A particle in a convex octagon

The vertices are A(0, 0), B(1, 0), C(9, 1), D(8, 7), E(7, 8), F(6, 8), G(1, 7) and H(0, 5). Bound the lowest eigenvalue λ of the continuum −∇² with hard walls.

Bounds are rounded outwards (lower ones down, upper ones up), and mean energies are rounded up. Gaps and errors come from the printed bounds.

Each side has a linear function d that vanishes on it, and a point's distance from it is d/|∇d|.

side | function | length | value at (4, 4) | length/distance
AB | d₁ = y | 1 | 4 | 1/4
BC | d₂ = 8y + 1 − x | √65 | 29 | 65/29
CD | d₃ = 55 − 6x − y | √37 | 27 | 37/27
DE | d₄ = 15 − x − y | √2 | 7 | 2/7
EF | d₅ = 8 − y | 1 | 4 | 1/4
FG | d₆ = x + 34 − 5y | √26 | 18 | 13/9
GH | d₇ = 2x + 5 − y | √5 | 9 | 5/9
HA | d₈ = x | 5 | 4 | 5/4

The area is S = 59, the perimeter P = 29.894, and the last column adds up to Q = 7.6475. As 31d₂ + 3d₃ + 49d₆ = 1862, the inradius is R ≤ 1862/(31√65 + 3√37 + 49√26) ≤ 3.595. With j = 2.4048255… the first zero of J₀, the classical inequalities for convex regions give:

name | inequality | bound
Hersch | λ ≥ (π/2R)² | 0.1909
Makai | λ ≥ (πP/4S)² | 0.1583
Faber–Krahn | λ ≥ πj²/S | 0.3079
Pólya–Szegő | λ ≤ j²Q/2S | 0.3749
Pólya | λ ≤ (πP/2S)² | 0.6335

Next, |∇ψ|² = (∂yψ)² + (∂xψ)². The longest chords in these directions are (59/8)×(0, 1) (between F and (6, 5/8)) and 9×(1, 0) (between C and (0, 1)). On a chord t×v, the squared derivative along v costs at least π²/t², so λ ≥ π²(64/3481 + 1/81) ≥ 0.3033.

Barta's bound is the infimum of −∇²φ/φ for a positive φ. With φ = d₂ d₃ d₅^0.1 d₆^0.9 d₇^0.1 d₈^0.9 that ratio is

0.09/d₅² + 2.34/d₆² + 0.45/d₇² + 0.09/d₈² + 4/(d₂d₃) + 1.6/(d₂d₅) + 73.8/(d₂d₆) + 2/(d₂d₇) + 1.8/(d₂d₈) − 0.2/(d₃d₅) + 1.8/(d₃d₆) + 2.2/(d₃d₇) + 10.8/(d₃d₈) − 0.9/(d₅d₆) − 0.02/(d₅d₇) − 1.26/(d₆d₇) − 1.62/(d₆d₈) − 0.36/(d₇d₈).

Exact Bernstein coefficients on 16 triangles show it to be at least 0.262. At (4, 4.5), where d = (4.5, 33, 26.5, 6.5, 3.5, 15.5, 8.5, 4), it is 0.2628. This bound is below Faber–Krahn's.

Crouzeix–Raviart elements prove λ₂ ≥ 0.743, so Temple's bound is mean − variance/(0.743 − mean). The trial states are d₁d₂d₃d₄d₅d₆d₇d₈ times a polynomial. The mean energy and variance below belong to the polynomial that is best for Temple, and Rayleigh's upper bound has its own.

degree | terms | mean | variance | Temple | Rayleigh | gap/Rayleigh | time
0 | 1 | 0.4142 | 0.13418 | 0.0061 | 0.4142 | 99% | 8 ms
1 | 3 | 0.4043 | 0.11295 | 0.0708 | 0.3905 | 82% | 9 ms
2 | 6 | 0.3814 | 0.0896 | 0.1336 | 0.3563 | 63% | 10 ms
4 | 15 | 0.3930 | 0.0691 | 0.1955 | 0.3419 | 43% | 20 ms
6 | 28 | 0.3965 | 0.0555 | 0.2363 | 0.3373 | 30% | 30 ms
8 | 45 | 0.389175 | 0.045741 | 0.2598 | 0.3357 | 23% | 60 ms

Lehmann–Goerisch with 1116 quintic finite-element functions gives 0.3343521 ≤ λ ≤ 0.3343525. Measured from the latter, Temple's error at degree 8 is about 55 times Rayleigh's. At B, with 172.9°, ψ grows as r^1.04, but these polynomials as r².